Bounds on the spin states of a ligand-bridged chain of three spin-1 ions

The cluster has eight orbitals and 10 electrons, with model parameters in eV:
- ions A, B and C: orbitals d₁ and d₂ at ε = −12; U = 8, J = 1
- ligands L and M: orbital p at ε = −4; U = 4
Each atom has Σ εᵢnᵢ + U Σ nᵢ↑nᵢ↓, plus Kanamori's (U − 5J/2)nᵢnⱼ − 2J Sᵢ·Sⱼ + J(c†ᵢ↑c†ᵢ↓cⱼ↓cⱼ↑ + h.c.) for each pair of its orbitals. The hopping −t Σσ (c†ᵢσ cⱼσ + h.c.) has t = 1.5 for A(d₁)–L(p), B(d₁)–L(p), B(d₁)–M(p) and C(d₁)–M(p).

E(S) is this finite model's lowest energy with total spin S, measured from −65 eV, the rounded minimum without hopping. Which spin is lowest, and how much of the Hilbert space does a proof need?

Bounds are rounded outwards (lower ones down, upper ones up, after a tiny safety margin that can shift even round values). Unless stated otherwise, differences and percentages come from the printed numbers.

Write n(s) for an atom with n electrons and spin s. The atomic multiplets used below are
- A, B and C: 1(1/2) at −12; 2(1) at −19; 2(0) at −17; 3(1/2) at −17
- L and M: 0(0) at 0; 1(1/2) at −4; 2(0) at −4

Sort the states of spin S into classes by the multiplet on each atom, merging classes that differ by a symmetry of the bond pattern. If a state's parts have lengths xₖ, then ⟨H⟩ ≥ Σ fₖxₖ² − 2Σ τₖₗxₖxₗ, where fₖ is class k's atomic energy and τₖₗ, for l < k, is the norm of the hopping between two classes. So this comparison matrix's lowest eigenvalue bounds E(S) from below. H also conserves the parity of the electron count in each of {A(d₁), L(p), B(d₁), M(p), C(d₁)}, A(d₂), B(d₂) and C(d₂), so each parity sector can have its own matrix, and E(S) is at least the least of their bounds. Numerically a lowest state lies in (odd, odd, odd, odd) for S = 1 and 3. There the matrix has 37 classes for S = 1 and six classes for S = 3, of which the table lists the main ones.

class | A L B M C | f | τ to earlier rows, S = 1 | τ to earlier rows, S = 3 | x² at the bound, S = 1 | true weight
1 | 2(1) 2(0) 2(1) 2(0) 2(1) | 0 | – | – | 0.199 | 0.388
2 | 2(1) 2(0) 2(0) 2(0) 2(1) | 2 | – | no such state | 0.040 | <10⁻⁵
3 | 2(1) 2(0) 2(1) 2(0) 2(0) | 2 | – | no such state | 0.044 | 0.001
4 | 2(1) 2(0) 3(1/2) 1(1/2) 2(1) | 2 | 2.12 to 1, 2.12 to 2 | 2.12 to 1 | 0.144 | 0.169
5 | 3(1/2) 1(1/2) 2(1) 2(0) 2(1) | 2 | 2.12 to 1, 1.50 to 3 | 2.12 to 1 | 0.207 | 0.257
6 | 3(1/2) 2(0) 2(1) 1(1/2) 2(1) | 2 | – | – | 0.022 | 0.009
7 | 2(1) 1(1/2) 3(1/2) 2(0) 2(0) | 4 | 1.50 to 3 | no such state | 0.017 | 0.0002
8 | 3(1/2) 1(1/2) 2(0) 2(0) 2(1) | 4 | 2.12 to 2 | no such state | 0.034 | 0.003
9 | 3(1/2) 1(1/2) 2(1) 1(1/2) 3(1/2) | 4 | 2.12 to 5 | 2.12 to 5 | 0.051 | 0.041
10 | 3(1/2) 1(1/2) 2(1) 2(0) 2(0) | 4 | 1.50 to 3, 2.12 to 9 | no such state | 0.022 | 0.0003
11 | 3(1/2) 1(1/2) 3(1/2) 1(1/2) 2(1) | 4 | 1.50 to 4, 1.50 to 5, 1.50 to 6, 1.50 to 7, 1.50 to 8 | 1.50 to 4, 1.50 to 5, 1.50 to 6 | 0.092 | 0.063
12 | 3(1/2) 0(0) 3(1/2) 2(0) 2(1) | 8 | 1.84 to 4, 1.84 to 5, 1.06 to 8 | no such state | 0.029 | 0.028
13 | 3(1/2) 2(0) 1(1/2) 2(0) 2(1) | 9 | 1.84 to 5, 1.84 to 6, 1.06 to 8 | no such state | 0.013 | 0.011
14 | 3(1/2) 1(1/2) 3(1/2) 0(0) 3(1/2) | 10 | 2.60 to 9, 1.84 to 11, 1.50 to 12 | no such state | 0.017 | 0.009
the rest | … | … | … | … | 0.069 | 0.020

With their entries unrounded, the whole matrices' lowest eigenvalues are at least −3.973 and −2.587. Next, keep all states below a cut in f. Alone they give an upper bound. Keeping their coupling to the rest, whose own block is replaced by floors from its comparison matrix, gives a lower bound. For S = 1 the cuts keep 3, 57, 240, 615 and 1101 of 1512 states. The last row is a verified diagonalization, and the others took 27 s in all.

method | E(0) | E(1) | E(2) | E(3)
classes by charge alone | ≥ −5.320 | ≥ −5.320 | ≥ −4.911 | ≥ −2.657
classes by multiplet | ≥ −4.749 | ≥ −4.964 | ≥ −4.548 | ≥ −2.657
classes by multiplet and parity | ≥ −3.879 | ≥ −3.973 | ≥ −3.785 | ≥ −2.587
cut at 1 eV | [−3.879, 0.001] | [−3.973, 0.001] | [−3.785, 0.001] | [−2.587, 0.001]
cut at 3 eV | [−3.879, −2.162] | [−3.973, −2.162] | [−3.785, −2.162] | [−2.587, −2.162]
cut at 6 eV | [−3.879, −2.583] | [−3.973, −2.584] | [−3.280, −2.585] | [−2.587, −2.586]
cut at 10 eV | [−3.030, −2.895] | [−3.120, −2.958] | [−2.977, −2.851] | [−2.587, −2.586]
cut at 16 eV | [−3.022, −3.021] | [−3.107, −3.106] | [−2.977, −2.976] | [−2.587, −2.586]
all states | [−3.0216, −3.0215] | [−3.1068, −3.1067] | [−2.9770, −2.9769] | [−2.5867, −2.5866]

For S = 1 the multiplet bound in the sector shown misses the last row's upper end by 0.8663 eV, or 28% of |E(1)|, which measures the gain from hopping. Making the true state's couplings between classes all negative accounts for 0.1% of the unrounded slack; that part is interference around loops of classes. The ground state is a triplet, and the singlet is 85.1 to 85.3 meV higher. Given its upper bound, the rows down to the cut at 10 eV already exclude the other spins shown.

With every hopping scaled, the bound by multiplet and parity and a numerical eigenvector give these brackets.

factor | E(0) | E(1) | E(2) | E(3) | width/|E(1)|
0.25 | [−0.282, −0.266] | [−0.282, −0.267] | [−0.282, −0.264] | [−0.26043, −0.26042] | 5.6%
0.5 | [−1.106, −0.949] | [−1.112, −0.963] | [−1.101, −0.935] | [−0.88936, −0.88935] | 15%
1.5 | [−7.352, −5.646] | [−7.574, −5.803] | [−7.035, −5.637] | [−4.48559, −4.48558] | 31%
2 | [−11.193, −8.836] | [−11.808, −8.774] | [−10.486, −8.622] | [−6.45379, −6.45378] | 35%